A particle in a convex pentagon

The vertices are A(0, 0), B(4, 0), C(7, 1), D(7, 4) and E(0, 5). Bound the lowest eigenvalue λ of the continuum −∇² with hard walls.

Bounds are rounded outwards (lower ones down, upper ones up), and mean energies are rounded up. Gaps and errors come from the printed bounds.

Each side has a linear function d that vanishes on it, and a point's distance from it is d/|∇d|.

side | function | length | value at (3, 2) | length/distance
AB | d₁ = y | 4 | 2 | 2
BC | d₂ = 3y + 4 − x | √10 | 7 | 10/7
CD | d₃ = 7 − x | 3 | 4 | 3/4
DE | d₄ = 35 − x − 7y | 5√2 | 18 | 25/9
EA | d₅ = x | 5 | 3 | 5/3

The area is S = 30, the perimeter P = 22.2333, and the last column adds up to Q = 8.6230. As 7d₁ + d₄ + d₅ = 35, the inradius is R ≤ 35/(7 + 5√2 + 1) ≤ 2.323. With j = 2.4048255… the first zero of J₀, the classical inequalities for convex regions give:

name | inequality | bound
Hersch | λ ≥ (π/2R)² | 0.4572
Makai | λ ≥ (πP/4S)² | 0.3388
Faber–Krahn | λ ≥ πj²/S | 0.6056
Pólya–Szegő | λ ≤ j²Q/2S | 0.8312
Pólya | λ ≤ (πP/2S)² | 1.356

Next, |∇ψ|² = (∂yψ)² + (∂xψ)². The longest chords in these directions are 5×(0, 1) (between E and A) and 7×(1, 0) (between D and (0, 4)). On a chord t×v, the squared derivative along v costs at least π²/t², so λ ≥ π²(1/25 + 1/49) ≥ 0.5962.

Barta's bound is the infimum of −∇²φ/φ for a positive φ. With φ = d₁^0.9 d₂^0.1 d₃^0.8 d₄^0.9 d₅ that ratio is

0.09/d₁² + 0.9/d₂² + 0.16/d₃² + 4.5/d₄² − 0.54/(d₁d₂) + 11.34/(d₁d₄) − 0.16/(d₂d₃) + 3.6/(d₂d₄) + 0.2/(d₂d₅) − 1.44/(d₃d₄) + 1.6/(d₃d₅) + 1.8/(d₄d₅).

Exact Bernstein coefficients on 14 triangles show it to be at least 0.517. At (3.1, 2.2), where d = (2.2, 7.5, 3.9, 16.5, 3.1), it is 0.5187. This bound is below Faber–Krahn's.

Crouzeix–Raviart elements prove λ₂ ≥ 1.36, so Temple's bound is mean − variance/(1.36 − mean). The trial states are d₁d₂d₃d₄d₅ times a polynomial. The mean energy and variance below belong to the polynomial that is best for Temple, and Rayleigh's upper bound has its own.

degree | terms | mean | variance | Temple | Rayleigh | gap/Rayleigh | time
0 | 1 | 0.8970 | 0.490 | no bound | 0.8970 | – | 7 ms
1 | 3 | 0.7662 | 0.1766 | 0.4687 | 0.7559 | 38% | 9 ms
2 | 6 | 0.7880 | 0.16093 | 0.5066 | 0.7355 | 31% | 10 ms
4 | 15 | 0.8631 | 0.14505 | 0.5711 | 0.7232 | 21% | 20 ms
6 | 28 | 0.9171 | 0.13434 | 0.6137 | 0.7195 | 15% | 30 ms
8 | 45 | 0.9728 | 0.1283 | 0.6414 | 0.7183 | 11% | 40 ms

Lehmann–Goerisch with 586 quintic finite-element functions gives 0.7170863 ≤ λ ≤ 0.7170865. Measured from the latter, Temple's error at degree 8 is about 62 times Rayleigh's. At B, with 161.6°, ψ grows as r^1.11, but these polynomials as r².